O(3) quantum rotors on the triangular lattice

Each site of the infinite triangular lattice has a unit vector n with 3 components, whose squared angular momentum L² has levels l(l + 1). A site has 6 neighbours.
H = ½ Σ L_i² − 4 Σ_⟨ij⟩ n_i·n_j.
Bound the ground-state energy per site, e.

Bounds are rounded outwards (lower ones down, upper ones up). Gaps come from the printed bounds.

Write the coupling as −12n·γn, where the matrix γ has 1/6 on bonds. Then −1 ≤ γ ≤ 1, and dropping L² gives e ≥ −12. Next give each bond the share |γ_ij| of its ends' kinetic energy. Its ground state is rotation invariant, and there it is |γ_ij| times the pendulum L² − 24 cos θ, with cos θ = n_i·n_j, which is tridiagonal on the zonal harmonics C_l, since cos θ C_l = ((l + 1)C_(l+1) + l C_(l−1))/(2l + 1). Its off-diagonal entries are negative, so putting any positive numbers in place of the C_l bounds it by the least ratio of a row's value to its C_l. Successive ratios C_l/C_(l−1) = 0.733, 0.542, 0.407, 0.311, 0.246, 0.238, 1, 1, … give at least −17.6. The shares add up to ½ per site, so e ≥ −8.800.

Completing a square gives L_i² ≥ div F_i − F_i² for any tangent field F_i. For a matrix B = b(γ), let F_i be the part of (Bn)_i tangent to the sphere, and s = n_i·(Bn)_i. Then L_i² ≥ 2(B_ii − s) + s² − (Bn)_i², and s² − 2s ≥ −1. What is left of H is a quadratic form in unit vectors, which its extreme eigenvalue bounds, so
e ≥ tr b − 1/2 − ½ max(b² + 24γ),
with the trace taken per site and the maximum over −1 ≤ γ ≤ 1. Closed walks give tr γ² = 6/6² = 1/6, tr γ³ = 12/6³ = 1/18, tr γ⁴ = 90/6⁴, tr γ⁵ = 360/6⁵ and tr γ⁶ = 2040/6⁶, while tr γ = 0.
b = 3.75 − 3.2γ has tr b = 3.75 and b² + 24γ = 14.0625 + 10.24γ² ≤ 24.303, so e ≥ −8.902.
b = 4.86 − 2.88γ − 1.81γ² has tr b ≈ 4.55833 and b² + 24γ = 23.6196 − 3.9936γ − 9.2988γ² + 10.4256γ³ + 3.2761γ⁴ ≤ 24.029, so e ≥ −7.957.
b = 4.9 − 2.53γ − 1.36γ² − 0.85γ³ has tr b ≈ 4.62611 and b² + 24γ = 24.01 − 0.794γ − 6.9271γ² − 1.4484γ³ + 6.1506γ⁴ + 2.312γ⁵ + 0.7225γ⁶ ≤ 24.034, so e ≥ −7.891.
The spherical model's b = √(24 − 24γ) has tr b ≥ 4.7408 by Gauss quadrature, so e ≥ −7.760, which is the spin-wave energy less 1/2.

From above, independent rotors with |ψ|² = exp(κ cos θ) have ⟨cos θ⟩ = m(κ) = coth κ − 1/κ and energy ¼κm − 12m². At κ = 9.2, m = 0.891304 and e ≤ −7.483.

The table collects the lower bounds, by the degree of b. Gaps to −7.483 are relative to the best trial state's zero-point energy, −7.483 + 12 = 4.517.
method | e ≥ | gap | seconds
single bonds | −8.800 | 29% | –
degree 1 | −8.902 | 31% | 0.005
degree 2 | −7.957 | 10% | 0.01
degree 3 | −7.891 | 9.0% | 0.01
degree 5 | −7.796 | 6.9% | 0.01
degree 8 | −7.769 | 6.3% | 0.07
square root | −7.760 | 6.1% | 0.09
So −7.760 ≤ e ≤ −7.483. Second-order perturbation theory gives −(3 × 16)/6 ≈ −8.000, below the proved floor. Spin waves give −12 + 4.741 ≈ −7.26, above a trial state.

With the coupling scaled, and the better lower bound's gap relative to the size of the upper bound:
factor | e ≥ (bonds) | e ≥ (square root) | e ≤ | state | gap
1/8 | −0.548 | −0.324 | −0.181 | product | 79%
1/4 | −1.531 | −1.130 | −0.943 | product | 20%
1/2 | −3.813 | −3.148 | −2.921 | product | 7.8%
2 | −19.37 | −17.80 | −17.44 | product | 2.1%
4 | −41.37 | −39.02 | −38.58 | product | 1.1%
16 | −178.47 | −173.54 | −172.78 | product | 0.44%